Anharmonic zero-point energy of chloroalumane

In dimensionless normal coordinates q ∈ ℝ⁶, without rotational and Coriolis terms, model chloroalumane (SMILES [AlH2][Cl]) by H = Σωᵢ(pᵢ² + qᵢ²)/2 + V₃ + V₄ + 3Σqᵢ⁶, with pᵢ = −i∂ᵢ. In cm⁻¹, ω₁ = 1982 (Al–H stretch), ω₂ = 1966 (Al–H stretch), ω₃ = 787 (bend), ω₄ = 605 (bend), ω₅ = 516 (Al–Cl stretch) and ω₆ = 513 (bend), and

V₃ = −374q₁²q₂ − 256q₁q₃q₆ − 124q₂³ + 89q₂q₃² + 151q₂q₄² + 170q₂q₆² − 9.9q₃³ − 16q₃q₄² + 20q₃q₆² − 24q₅³,
V₄ = 11q₁⁴ + 63q₁²q₂² − 35q₁²q₃² − 47q₁²q₄² + 0.66q₁²q₅² − 45q₁²q₆² + 152q₁q₂q₃q₆ + 10q₂⁴ − 32q₂²q₃² − 44q₂²q₄² + 0.58q₂²q₅² − 48q₂²q₆² + 3.7q₃⁴ + 9.5q₃²q₄² + 0.49q₃²q₅² + 30q₃²q₆² + 7q₄⁴ − 0.33q₄²q₅² + 13q₄²q₆² + 1.3q₅⁴ + 8.8q₆⁴.

These are the leading terms, rounded, of a fit to B3LYP/def2-TZVPP gradients, and the sextic wall is added by hand. Bound the lowest eigenvalue E. All claims are about this model, not about experiment.

Bounds, including any figure marked "at least", are rounded outwards (lower ones down, upper ones up), and the threshold for t is rounded up. Widths and percentages come from the printed numbers.

The wall is needed. Without it, the potential along q = t(0, −1, 0, 0, 0, 1) is 1239.5t² − 46t³ − 29.2t⁴, negative beyond t = 5.78, so a wave packet moved out there has arbitrarily low energy.

The harmonic ground state has energy 3184.5, plus ¾(11 + 10 + 3.7 + 7 + 1.3 + 8.8) + ¼(63 − 35 − 47 + 0.66 − 45 − 32 − 44 + 0.58 − 48 + 9.5 + 0.49 + 30 − 0.33 + 13) = −2.175 from V₄ and 33.75 from the wall. So E ≤ 3216.075. At second order, V₃'s mean slopes lower this by 168²/3932 + 12.85²/1574 + 36²/1032 = 8.54, and its three-quantum states by 15.51 (5.90 from q₁²q₂). The result, 3192.03, is no bound.

For polynomials Wᵢ(q), ‖(∂ᵢ + Wᵢ)ψ‖² ≥ 0 says that pᵢ² ≥ ∂ᵢWᵢ − Wᵢ². So E ≥ L if the potential plus Σωᵢ(∂ᵢWᵢ − Wᵢ²)/2 − L is a sum of squares. A semidefinite program finds W and Gram matrices of sizes 36, 26, 14 and 8, which are then made exact and checked. The slack is the distance from L to the best upper bound, 3190.85, relative to the 25.2 by which the harmonic state lies above that.

terms in Wᵢ | coefficients | L | slack | time
linear | 17 | 2042.4 | 4560% | 500 ms
linear, and qᵢ², qᵢ³ | 26 | 2605.3 | 2320% | 500 ms
any quadratic (without qᵢ³) | 62 | 2568.6 | 2470% | 700 ms
cubic in qᵢ and one other mode | 102 | 3089.2 | 403% | 700 ms
any cubic | 174 | 3175.6 | 61% | 1.3 s

Ritz's method gives E ≤ 3205.91 with up to 2 quanta (28 states), 3191.18 with up to 4 quanta (210 states), 3190.93 with up to 6 quanta (924 states) and 3190.85 with up to 10 quanta (8008 states).

The last certificate's largest terms are

W₁ ≈ 0.997q₁ − 0.125q₁q₂ − 0.065q₃q₆ + 0.023q₂q₃q₆
W₂ ≈ 0.993q₂ − 0.078 − 0.061q₂² − 0.059q₁²
W₃ ≈ 1.009q₃ − 0.085q₁q₆ + 0.059q₂q₃ + 0.035q₁q₂q₆
W₄ ≈ 1.017q₄ + 0.109q₂q₄ − 0.047q₁²q₄ − 0.028q₂²q₄
W₅ ≈ 1.013q₅ − 0.044 − 0.043q₅² + 0.018q₅³
W₆ ≈ 0.985q₆ + 0.152q₂q₆ − 0.112q₁q₃ + 0.048q₁q₂q₃

To first order, −374q₁²q₂ calls for 2·(−374)/5930 = −0.13 as the coefficient of q₁q₂ in W₁; the optimum has −0.13. The dual program is a relaxation: it minimizes the energy over moments of q that obey just these inequalities. The next table gives the fall in L when one Wᵢ alone is kept linear, and uncertified moments for linear W / cubic W / the best Ritz state.

mode | loss | ⟨q⟩ | ⟨q²⟩ | ⟨q⁴⟩
1 (1982) | 23 | 0 | 0.714 / 0.514 / 0.507 | 4.90 / 0.77 / 0.77
2 (1966) | 78 | −0.173 / 0.085 / 0.083 | 0.808 / 0.523 / 0.515 | 6.06 / 0.80 / 0.80
3 (787) | 6.7 | 0.003 / 0.016 / 0.015 | 1.034 / 0.495 / 0.486 | 10.28 / 0.74 / 0.69
4 (605) | 5.1 | 0 | 0.804 / 0.496 / 0.486 | 6.24 / 0.74 / 0.69
5 (516) | 9.9 | 0.029 / 0.062 / 0.057 | 0.507 / 0.488 / 0.479 | 0.79 / 0.71 / 0.67
6 (513) | 5.3 | 0 | 1.182 / 0.488 / 0.479 | 13.45 / 0.73 / 0.67

Of the first row's slack, the second row (one-mode terms) removes 49%, and the fourth (those and pairs of modes) 91%. For this model of chloroalumane, 3175.6 ≤ E ≤ 3190.85, a width of 0.48% of E. The harmonic value 3184.5 is not excluded, and the second-order one is too high by at least 1.1. With the wall raised from 3, the same methods give [3214, 3246] (width 32) at 9 and [3321, 3387] (width 66) at 30.

Gaps and ratios use the printed bounds unless stated. Intermediate decimals and uncertified values are each rounded from full precision, but the second-order result uses the printed terms. The final lower bound is the row 'any cubic', and needs its whole certificate, not just the terms printed.